Rydberg blockade on a six-armed star, at detuning Δ = 2

Among 7 atoms, the blockaded pairs are 1–2, 1–3, 1–4, 1–5, 1–6, 1–7. No such pair may be doubly excited. In units of half the Rabi frequency, H = −Σ σˣᵢ − Δk on the allowed configurations, where k counts excited atoms and Δ = 2. Bound the lowest energy E₀.

Bounds, including those on Hψ/ψ, ⟨k⟩ and the cliques' levels, are rounded outwards (lower ones down, upper ones up). Widths come from the printed bounds.

Keeping the blockade only inside the cliques {1,2}, {3}, {4}, {5}, {6}, {7} enlarges the space, which can only lower the energy. Each clique is then a superatom whose drive grows as √size, with lowest level −(2 + √(4 + 4×2))/2 > −2.733 and −(2 + √(4 + 4×1))/2 > −2.415, so E₀ ≥ −2.733 − 5×2.415 = −14.808.

Off-diagonal elements are ≤ 0, so E₀ ≥ min Hψ/ψ for any ψ > 0 (Barta). The N(k) configurations with k excitations leave at most F(k) atoms free to be excited. Take ψ = 2.1ᵏ. Then Hψ/ψ (last column) is lowest for an excited set that leaves the most free:
k | N | such a set | its free atoms | F | −k/2.1 − 2k − 2.1F ≥
0 | 1 | {} | {1…7} | 7 | −14.7
1 | 7 | {2} | {3…7} | 5 | −12.98
2 | 15 | {2,3} | {4,5,6,7} | 4 | −13.36
3 | 20 | {2,3,4} | {5,6,7} | 3 | −13.73
4 | 15 | {2,3,4,5} | {6,7} | 2 | −14.11
5 | 6 | {2…6} | {7} | 1 | −14.49
6 | 1 | {2…7} | {} | 0 | −14.86
So this ψ gives E₀ ≥ −14.86. From above, ψ = 2.4ᵏ weights the rows by N×5.76ᵏ ≈ 1, 40.3, 498, 3822, 16,511, 38,042, 36,520. The unrounded weights give ⟨k⟩ ≥ 5.112, so E₀ ≤ −(2 + 2/2.4)⟨k⟩ ≤ −14.48.

Now let ψ be any function of k. Barta gives E₀ ≥ −14.49 if every ratio r(k) = ψ(k+1)/ψ(k) has F(k)r(k) ≤ 14.49 − 2k − k/r(k−1). Rounding each down:
  r(0) = 14.49/7 → 2.07
  r(1) = (14.49 − 2 − 1/2.07)/5 → 2.401
  r(2) = (14.49 − 4 − 2/2.401)/4 → 2.414
  r(3) = (14.49 − 6 − 3/2.414)/3 → 2.415
  r(4) = (14.49 − 8 − 4/2.415)/2 → 2.416
  r(5) = (14.49 − 10 − 5/2.416)/1 → 2.42
and finally 14.49 − 12 − 6/2.42 ≈ 0.011 ≥ 0. This is a tridiagonal eigenproblem with squared off-diagonals (k+1)F(k) = 7, 10, 12, 12, 10, 6. Rayleigh's upper bound replaces F(k) by its mean (k+1)N(k+1)/N(k), giving 7, 2²×15/7 ≈ 8.57, 3²×20/15 ≈ 12.0, 4²×15/20 ≈ 12.0, 5²×6/15 ≈ 10.0, 6²×1/6 ≈ 6.00.

Or each excited atom brings its own factor:
atoms | neighbours | factor | true occupation ≈
2…7 | 2: {1} | 2.4 | 0.85
1 | 1: {2…7} | 0.08 | <0.0001
Of the 65 configurations, none is worse than the first of these three:
  {2…7} excited, none free: −12 − 6/2.4 ≥ −14.500
  {1} excited, none free: −2 − 1/0.08 ≥ −14.500
  {2…6} excited, {7} free: −10 − 5/2.4 − 2.4 ≥ −14.484
So E₀ ≥ −14.500, against −14.86 with one factor.

Barta's and Rayleigh's bounds, each optimized separately, with parameters counted after symmetry and widths relative to the 2.485282 that driving provably gains below −12:
  ψ(k), from the two tridiagonal eigenvalues (6 parameters): [−14.48531, −14.48471], 0.024%
  a factor per excited atom (2 parameters): [−14.4971, −14.4852], 0.48%
  × a function of k (7 parameters): [−14.485283, −14.485282], <0.001%
  eigenvector (all 65 configurations): [−14.485283, −14.485282]

Eigenvectors also give E₀ ≥ −13.2227 at Δ = 1.75 and −15.7812 at 2.25. By concavity in Δ, the ground state's ⟨k⟩ lies between 4(14.485282 − 13.2227) = 5.050328 and 4(15.7812 − 14.485282) = 5.183672. So a measurement finds the one maximum independent set with probability ≥ ⟨k⟩ − 5 ≥ 0.050328 (numerically 0.39).